Testing the largest local energy for a quadratic-plus-quartic potential in three dimensions

(a) A particle in three dimensions has H = −∇² + V with V = r⁴ − 9r² (ħ²/2m = 1). E₀ is its lowest energy with angular momentum ℓ = 1. Writing ψ = rYf(r), with Y a spherical harmonic, makes f a radial function in 5 dimensions, with ∇²f = f″ + 4f′/r and weight r⁴. Let φ > 0 stand for f and have −φ′/φ = W, where W = −r² − 4r. Prove or refute the claim E₀ ≤ sup Hφ/φ.
(b) E₀ is its lowest energy with angular momentum ℓ = 2. Writing ψ = r²Yf(r), with Y a spherical harmonic, makes f a radial function in 7 dimensions, with ∇²f = f″ + 6f′/r and weight r⁶. Let φ > 0 stand for f and have −φ′/φ = W, where W = −r² − 3r. The rest is as in (a).

Bounds are rounded outwards (lower ones down, upper ones up). Gaps and percentages come from the rounded numbers as printed.

(a) The local energy is U = Hφ/φ = V + div W − W², where div W = W′ + 4W/r. Here
  div W = −6r − 20 and W² = r⁴ + 8r³ + 16r²
  U = −8r³ − 25r² − 6r − 20
  −20 − U = 8r³ + 25r² + 6r ≥ 0
so sup U ≤ −20. That would bound E₀ if φ were a trial state, but it is not normalizable.

The other half of Barta's inequality, E₀ ≥ inf U, holds for any other W too, and needs no decay. With W = ar², U = (1 − a²)r⁴ − 9r² + 6ar, and inf U is largest near a = 0.294. For W = r²/3,
  div W = 2r and W² = r⁴/9
  U = 8r⁴/9 − 9r² + 2r
  U + 56/3 = 8r⁴/9 − 9r² + 2r + 56/3 = (r − 9/4)²(8r²/9 + 4r + 1/2) + 4(r − 2)² + 13/96 ≥ 0
so E₀ ≥ −56/3 > −18.67. That exceeds −20, so the claim is false.

Upper bound. Take f = χ = r⁶ e^(−r²), so that f′/χ = 6/r − 2r. Averaging over the normalized χ², ⟨rⁿ⁺²⟩/⟨rⁿ⟩ = (n + 17)/4, so ⟨1/r²⟩ = 4/15, ⟨r²⟩ = 17/4 and ⟨r⁴⟩ = 323/16. Then
  kinetic = ⟨4r² − 24 + 36/r²⟩ = 17 − 24 + 48/5 = 13/5
  potential = ⟨r⁴ − 9r²⟩ = 323/16 − 153/4 = −289/16
and E₀ ≤ 13/5 − 289/16 = −1237/80 < −15.46.

So −18.67 ≤ E₀ ≤ −15.46, a gap of 69% of the height above the bottom of the well (4.66). Numerically (uncertified) E₀ ≈ −15.590. On the same scale the lower bound misses it by 66%, and the upper by 2.8%.

(b) The local energy is U = Hφ/φ = V + div W − W², where div W = W′ + 6W/r. Here
  div W = −8r − 21 and W² = r⁴ + 6r³ + 9r²
  U = −6r³ − 18r² − 8r − 21
  −21 − U = 6r³ + 18r² + 8r ≥ 0
so sup U ≤ −21. That would bound E₀ if φ were a trial state, but it is not normalizable.

With W = ar², U = (1 − a²)r⁴ − 9r² + 8ar, and inf U is largest near a = 0.376. For W = r²/2,
  div W = 4r and W² = r⁴/4
  U = 3r⁴/4 − 9r² + 4r
  U + 35/2 = 3r⁴/4 − 9r² + 4r + 35/2 = (r − 7/3)²(3r²/4 + 7r/2 + 269/84) + (1/21)(r − 7/6)² ≥ 0
so E₀ ≥ −35/2 = −17.5. That exceeds −21, so the claim is false.

Upper bound. Take f = χ = r⁵ e^(−r²), so that f′/χ = 5/r − 2r. Averaging over the normalized χ², ⟨rⁿ⁺²⟩/⟨rⁿ⟩ = (n + 17)/4, so ⟨1/r²⟩ = 4/15, ⟨r²⟩ = 17/4 and ⟨r⁴⟩ = 323/16. Then
  kinetic = ⟨4r² − 20 + 25/r²⟩ = 17 − 20 + 20/3 = 11/3
  potential = ⟨r⁴ − 9r²⟩ = 323/16 − 153/4 = −289/16
and E₀ ≤ 11/3 − 289/16 = −691/48 < −14.39.

So −17.50 ≤ E₀ ≤ −14.39, a gap of 55% of the height above the bottom of the well (5.69). Numerically (uncertified) E₀ ≈ −14.559. On the same scale the lower bound misses it by 52%, and the upper by 3.0%.